Two-sided bounds on the π ionization energies of 2-quinolone

2-Quinolone, C₉H₇NO, has the SMILES O=c1ccc2ccccc2[nH]1, whose order numbers its heavy atoms. It is held planar, with these (y, z) in Å: O1 (−0.87, 3.66), C2 (−0.35, 2.55), C3 (1.09, 2.28), C4 (1.58, 1.02), C5 (0.72, −0.13), C6 (1.19, −1.46), C7 (0.31, −2.53), C8 (−1.07, −2.30), C9 (−1.57, −1.00), C10 (−0.68, 0.09), N11 (−1.14, 1.39). Hydrogens lie on the outer bisectors, with C–H = 1.09 Å and N–H = 1.01 Å. Ĥ is the Coulomb Hamiltonian of 8 of its 12 valence π electrons (68 electrons in all are frozen) in 8 orbitals: π₃² π₄² π₅² π₆² of Hartree–Fock (RHF) in 6-31G, and the lowest 4 of the 5 virtual π combinations closest to the STO-3G space. Its rounded integrals define a finite-basis problem, not the continuum one. Energies are in eV, with totals counted from E(RHF) = −474.042 Eh. The Fock levels are π₃ −12.40 (33% on N11), π₄ −11.67 (23% on C4), π₅ −9.18 (28% on C9), π₆ −8.33 (17% each on C5 and C7), π₇ 3.80 (21% on C4), π₈ 5.66 (29% on C10), π₉ 6.71 (18% on C9) and π₁₀ 9.62. Percentages are uncertified weights of orbitals on atoms and, below, of vectors in excitations i → a of the RHF determinant (only the largest are listed).

ψ is the lowest of 1764 ¹A′ states (in Cs). Bound the vertical ionization energies I₁ ≤ I₂ ≤ …, counted within each symmetry, to ²A″ states of C₉H₇NO⁺ in the same orbitals, with trial spaces of up to n + 1 holes and n particles (1h, 2h1p, …) and sharp floors under higher levels. Bounds are rounded outwards. Widths are taken from the printed bounds; other table entries, intermediate steps and diagnostics use unrounded values.

As exceptions, the intervals for I + ε and comparisons between bounds come from the printed numbers. In the tables, the Ritz value θ₁ is an upper bound, and so is rounded up.

A converged Temple bound fixes ψ's energy at −1.7575. Counted from there, Ritz values θ_j are upper bounds on I_j. Let W be the Gram matrix of their residuals, with W₁₁ = σ₁². Let β_m be level m + 1, rounded down after an untimed diagonalization and proved by a Cholesky factorization, so that I_(m+1) ≥ β_m. If θ_m < β_m, the eigenvalues of the m×m matrix θ_j δ_jk − W_jk/√((β_m − θ_j)(β_m − θ_k)) are lower bounds on I₁ to I_m (Lehmann; Temple for m = 1).

²A″ has 2352 states, beginning with 89% π₆ hole, 89% π₅ hole, 79% π₄ hole and 82% π₃ hole, and β₁ = 9.18, β₂ = 11.17 and β₃ = 11.91. The bare π₆ hole has θ = 8.333 + 1.758, and 20% of its variance is from 2h1p terms; its largest part is 4.5% π₄² π₆ → π₇². At 3h2p, θ₁ = 8.416, θ₂ = 9.278, W₁₁ = 3.382, W₂₂ = 3.092 and |W₁₂| = 0.1286. Temple gives I₁ ≥ 8.416 − 3.382/(9.18 − 8.416) ≈ 3.98. For m = 2 the diagonal is 8.416 − 3.382/2.754 = 7.19 and 9.278 − 3.092/1.892 = 7.64, and the coupling 0.1286/√(2.754×1.892) = 0.0563, so I₁ ≥ 7.18 and I₂ ≥ 7.65.
space | size | ms | θ₁ | σ₁ | I₁ ≥ (m = 1) | I₁ ≥ (m = 2) | I₁ ≥ (m = 3) | I₂ without β₁ | I₃ without β₂
1h | 4 | 10 | 10.10 | 5.75 | – | −131 | – | [−20.52, 10.94] | ≤ 13.44
2h1p | 68 | 11 | 9.55 | 5.06 | – | −20.37 | – | [−6.19, 10.37] | ≤ 12.45
3h2p | 412 | 19 | 8.42 | 1.84 | 3.98 | 7.18 | 3.03 | [7.65, 9.28] | [8.11, 11.35]
4h3p | 1176 | 160 | 8.36 | 1.27 | 6.40 | 7.78 | 7.90 | [8.69, 9.23] | [8.79, 11.23]
5h4p | 1940 | 900 | 8.319 | 0.264 | 8.237 | 8.294 | 8.299 | [9.170, 9.191] | [11.02, 11.19]
6h5p | 2284 | 1300 | 8.3180 | 0.134 | 8.2971 | 8.3117 | 8.3129 | [9.1845, 9.1897] | [11.152, 11.180]
At 4h3p, m = 3 is 4.3 times as tight as Temple.

The best bounds, including those from β, compare with Koopmans' theorem (ε is the Fock level, as rounded) as follows, for the distinct tabulated levels enclosed to within 2 eV:
state | largest part | I | width/I | Koopmans' −ε | I + ε
1 ²A″ | 89% π₆ hole | [8.3129, 8.3180] | 0.061% | 8.33 | [−0.0171, −0.0120]
2 ²A″ | 89% π₅ hole | [9.1845, 9.1897] | 0.057% | 9.18 | [0.0045, 0.0097]
3 ²A″ | 79% π₄ hole | [11.17, 11.180] | 0.089% | 11.67 | [−0.500, −0.490]